Band bottom of a hexagonal array of antidots with space group P6/mmm

A particle in the infinite continuum has H = −∇²/(4π²) + V. The cell is spanned by two unit vectors 120° apart and a perpendicular one of length 1.6. With centres in fractional coordinates, V = 1 in balls of radius 0.25 centred at (1/3, 2/3, 0.3), (1/3, 2/3, 0.7), (2/3, 1/3, 0.3) and (2/3, 1/3, 0.7); and V = 0 elsewhere. Bound its least energy E₀.

Bounds are rounded outwards (lower ones down, upper ones up), and each term in a sum's upper bound is rounded up. Percentage widths come from the printed numbers.

The balls fill f = 4×(4π/3)×0.25³/(1.6×√3/2) ≈ 0.188937 of the cell. So ⟨V⟩ ≈ 0.188937, its variance is σ² ≈ 0.15324, and 0 ≤ E₀ ≤ 0.1890. Wave vectors are listed in the reciprocal basis, so exp(2πi G·r) is periodic for integers G = (h, j, l), and |G|² = (4/3)[h² + hj + j² + (75/256)l²]. The ground state is periodic, and every wave but the constant has kinetic energy t = |G|² ≥ 0.390625. Temple's bound is ⟨V⟩ − σ²/(0.390625 − ⟨V⟩) ≥ −0.571, no better than min V. Capping all those t at 0.390625 lowers H to 0.390625 + V minus 0.390625 times the projector on the constant. So E is a lower bound if 0.390625 + V − E is positive, with harmonic mean at least 0.390625. At E = 0.0552 that mean is 1/(0.188937/1.335425 + 0.811063/0.335425) ≈ 0.39070.

The Fourier coefficients are V(G) = V f F S, where F = 3(sin x − x cos x)/x³ at x = 2π|G| × radius, and S is the mean of exp(−2πi G·r) over the centres. Let w sum |V(G)|² over a set of equivalent G, so that by Parseval the w total σ². Off the constant, H ≥ t, so by the Schur complement any E below 0.390625 with Σ w/(t − E) ≤ ⟨V⟩ − E is a lower bound. Try E = 0.1067, with F and w calculated from unrounded values:

G | count | t | x | F | S | w | w/(t − 0.1067) ≤
(0, 0, 1) | 2 | 25/64 | 0.98 | 0.907 | −0.309 | 0.005607 | 0.01975
(1, 0, 0) | 6 | 4/3 | 1.81 | 0.707 | −0.5 | 0.02680 | 0.02185
(0, 0, 2) | 2 | 1.5625 | 1.96 | 0.664 | −0.809 | 0.020598 | 0.01415
(1, 0, 1) | 12 | 331/192 | 2.06 | 0.634 | 0.155 | 0.00412 | 0.00255
(1, 0, 2) | 12 | 139/48 | 2.67 | 0.446 | 0.405 | 0.01391 | 0.00499
(0, 0, 3) | 2 | 225/64 | 2.95 | 0.362 | 0.809 | 0.00613 | 0.00180
(1, 1, 0) | 6 | 4 | 3.14 | 0.304 | 1 | 0.01979 | 0.00509
(1, 1, 1) | 12 | 281/64 | 3.29 | 0.261 | −0.309 | 0.00279 | 0.00066

The remaining 0.0535, or 35% of σ², has t ≥ 931/192 and adds at most 0.01129. The total, 0.08213, is under ⟨V⟩ − E ≥ 0.08223, so E₀ ≥ 0.1067, which beats 0.0552.

Now keep all waves below t = Λ, and write [g] for a function's matrix in them. Schur's bound subtracts ([V²] − [V]²)/(Λ − E) from [V]. Capping the kinetic energy at Λ replaces [V] by [1/(Λ + V − E)]⁻¹ − Λ + E, since a positive g is at least [1/g]⁻¹. Either way, E is a lower bound if t plus that matrix has no eigenvalue below E.

waves | Λ | Ritz (upper) | Schur | capped | width/(⟨V⟩ − E₀) | time
1 | 0.391 | 0.19 | −0.12 | 0.05 | 264% | 4 ms
23 | 2.90 | 0.144 | 0.123 | 0.126 | 34% | 6 ms
43 | 4.39 | 0.1379 | 0.1300 | 0.1308 | 13% | 8 ms
135 | 8.85 | 0.1367 | 0.1335 | 0.1337 | 5.6% | 31 ms
391 | 52/3 | 0.13596 | 0.13496 | 0.13499 | 1.8% | 0.2 s
989 | 31.1 | 0.13581 | 0.13536 | 0.13536 | 0.85% | 2.4 s

So 0.13536 ≤ E₀ ≤ 0.13581. The table's percentages take ⟨V⟩ − E₀ as 0.053127. From 135 waves on, the width falls about as Λ^−1.5. The Ritz state has kinetic energy 0.042, and 9.4% of its weight in the balls, which fill 19%.

Second-order perturbation theory has Σw/t ≈ 0.01435 + 0.02010 + 0.01318 + 0.00239 + 0.00480 + 0.00174 + 0.00495 + 0.00064, plus at most 0.01104. Its energy, in [0.1157, 0.1268], is provably too low.

At other strengths:

V scaled by | ⟨V⟩ | capped, one wave | E₀ from 391 waves
−1 | −0.1889 | −0.7130 | [−0.2684, −0.2660]
0.25 | 0.0472 | 0.0302 | [0.04325, 0.04335]
1 | 0.1889 | 0.0552 | [0.13499, 0.13596]
4 | 0.7557 | 0.0682 | [0.2696, 0.2753]